Casimir bounds for Mn₁₂ as a 12-site fragment of the honeycomb lattice

All 12 sites are Mn²⁺ (s = 5/2). H = Σ J Sᵢ·Sⱼ over 12 bonds (model values, cm⁻¹):
J = 6 on 1–2, 2–3, 2–5, 4–5, 4–6, 5–7, 7–8, 7–10
J = 1 on 6–9, 8–11, 9–10, 10–12
Bound E₀, the lowest of its 2.2×10⁹ energies, by splitting H into solvable pieces.

Bounds, including those in the coupled state's steps, are rounded outwards (lower ones down, upper ones up). Gaps, the slack and its shares come from the printed numbers.

If H is a sum of pieces, E₀ is at least the sum of their lowest eigenvalues. S(A) sums the spins on the sites A, so S(A)² = Σ s(s+1) + 2Σ Sᵢ·Sⱼ. Two such spins of sizes a and b, coupled to c (written a ⊗ b → c), have S(A)·S(B) = [c(c+1) − a(a+1) − b(b+1)]/2. Images are under (1 3).

Minimizing each bond, E₀ ≥ −8×6×(5/2)×(5/2 + 1) − 4×(5/2)×(5/2 + 1) = −455. That would need S₂·S(1,3,5) = −3×8.75 = −26.25, below its minimum −21.25.

A star is a site with some of its neighbours. A linear program shares the couplings among stars:
  6 S₂·S(1,3,5) ≥ −6×(5/2)×(15/2 + 1) = −127.5
  5 S₇·S(5,8,10) ≥ −5×(5/2)×(15/2 + 1) = −106.25
  S₁₀·S(7,9,12) ≥ −(5/2)×(15/2 + 1) = −21.25
  5 S₄·S(5,6) ≥ −5×(5/2)×(5 + 1) = −75
  S₅·S(4,7) ≥ −(5/2)×(5 + 1) = −15
  S₆·S(4,9) ≥ −(5/2)×(5 + 1) = −15
  S₈·S(7,11) ≥ −(5/2)×(5 + 1) = −15
Pairs in several pieces get their full J: 5 + 1 = 6 on 4–5, 4–6, 5–7, 7–8, 7–10. So E₀ ≥ −127.5 − 106.25 − 21.25 − 75 − 15 − 15 − 15 = −375.

Any state's mean energy bounds E₀ from above. A collinear state with 2, 4, 7, 9, 11, 12 down satisfies every bond and gives −8×37.5 − 4×6.25 = −325. In a coupled state Sᵢ acts as gᵢS(A) (projection theorem), with g = 1 at first. Joining A to B adds the energy K times the product S(A)·S(B), where K = Σ J gᵢgⱼ over the bonds between them:
  Align S(1,3,5) to 15/2: g = 1/3.
  Align S(7,9,11,12) to 10: g = 1/4.
  Align S(8,10) to 5: g = 1/2.
  S(7,9,11,12) with S(8,10), 10 ⊗ 5 → 5: product (30 − 110 − 30)/2 = −55, K = 2×6×(1/4)×(1/2) + 3×1×(1/4)×(1/2) = 1.875, energy −103.125; g scales by (110 − 55)/30 = 11/6 and −5/6.
  S₄ with S(7…12), 5/2 ⊗ 5 → 15/2: product (63.75 − 8.75 − 30)/2 = 12.5, K = 0, energy 0; g scales by (8.75 + 12.5)/63.75 = 1/3 and 2/3.
  S(1,3,5) with S₂, 15/2 ⊗ 5/2 → 5: product (30 − 63.75 − 8.75)/2 = −21.25, K = 3×6×(1/3) = 6, energy −127.5; g scales by (63.75 − 21.25)/30 = 17/12 and −5/12.
  S(4,7…12) with S₆, 15/2 ⊗ 5/2 → 5: product (30 − 63.75 − 8.75)/2 = −21.25, K = 6×(1/3) + 1×(11/36) = 83/36, energy −7055/144; g scales by (63.75 − 21.25)/30 = 17/12 and −5/12.
  S(1,2,3,5) with S(4,6…12), 5 ⊗ 5 → 0: product (0 − 30 − 30)/2 = −30, K = 6×(17/36)×(17/36) + 6×(187/432)×(17/36) = 6647/2592, energy < −76.932.
So E₀ ≤ −103.125 − 127.5 − 7055/144 − 76.932 < −356.55, with S = 0.

method | certified E₀ | relative gap to −365.14
12 bonds | ≥ −455.00 | 25%
+ 20 stars | ≥ −375.00 | 2.7%
+ mixtures of S(A)², S(B)², S(A)·S(B) on pairs, ≤ 6 connected sites, stars or bicliques (2 s) | ≥ −375.00 | 2.7%
SDP, ⟨O†O⟩ ≥ 0 for O linear in the spins (56 moments, <0.1 s) | ≥ −455.01 | 25%
SDP, O quadratic (1707 moments, 2 s) | ≥ −365.66 | 0.14%
collinear | ≤ −325.00 | 11%
coupled | ≤ −356.55 | 2.4%
matrix-product state (80 multiplets kept, S = 0, 2 s) | ≤ −365.14 | 0

Uncertified ⟨Sᵢ·Sⱼ⟩, averaged over images, in the matrix-product state (coupled state in brackets): −7.22 (−7.08) on 1–2, −6.51 (−7.08) on 2–5, −6.87 (−6.69) on 4–5, −7.64 (−7.08) on 4–6, −6.59 (−6.13) on 5–7, −6.74 (−6.49) on 6–9, −7.16 (−6.88) on 7–8, −7.08 (−6.88) on 7–10, −7.09 (−6.88) on 8–11, −6.72 (−6.88) on 9–10, −6.91 (−6.88) on 10–12. The last split's slack, −365.14 + 375 = 9.86, divides among its pieces by how far their means in that state (from unrounded correlations) exceed their minima:
piece | mean | minimum | share with images
5 S₄·S(5,6) | −72.56 | −75 | 25%
5 S₇·S(5,8,10) | −104.16 | −106.25 | 21%
6 S₂·S(1,3,5) | −125.64 | −127.5 | 19%
S₅·S(4,7) | −13.46 | −15 | 16%
S₈·S(7,11) | −14.25 | −15 | 8%
S₆·S(4,9) | −14.38 | −15 | 6%
S₁₀·S(7,9,12) | −20.71 | −21.25 | 5%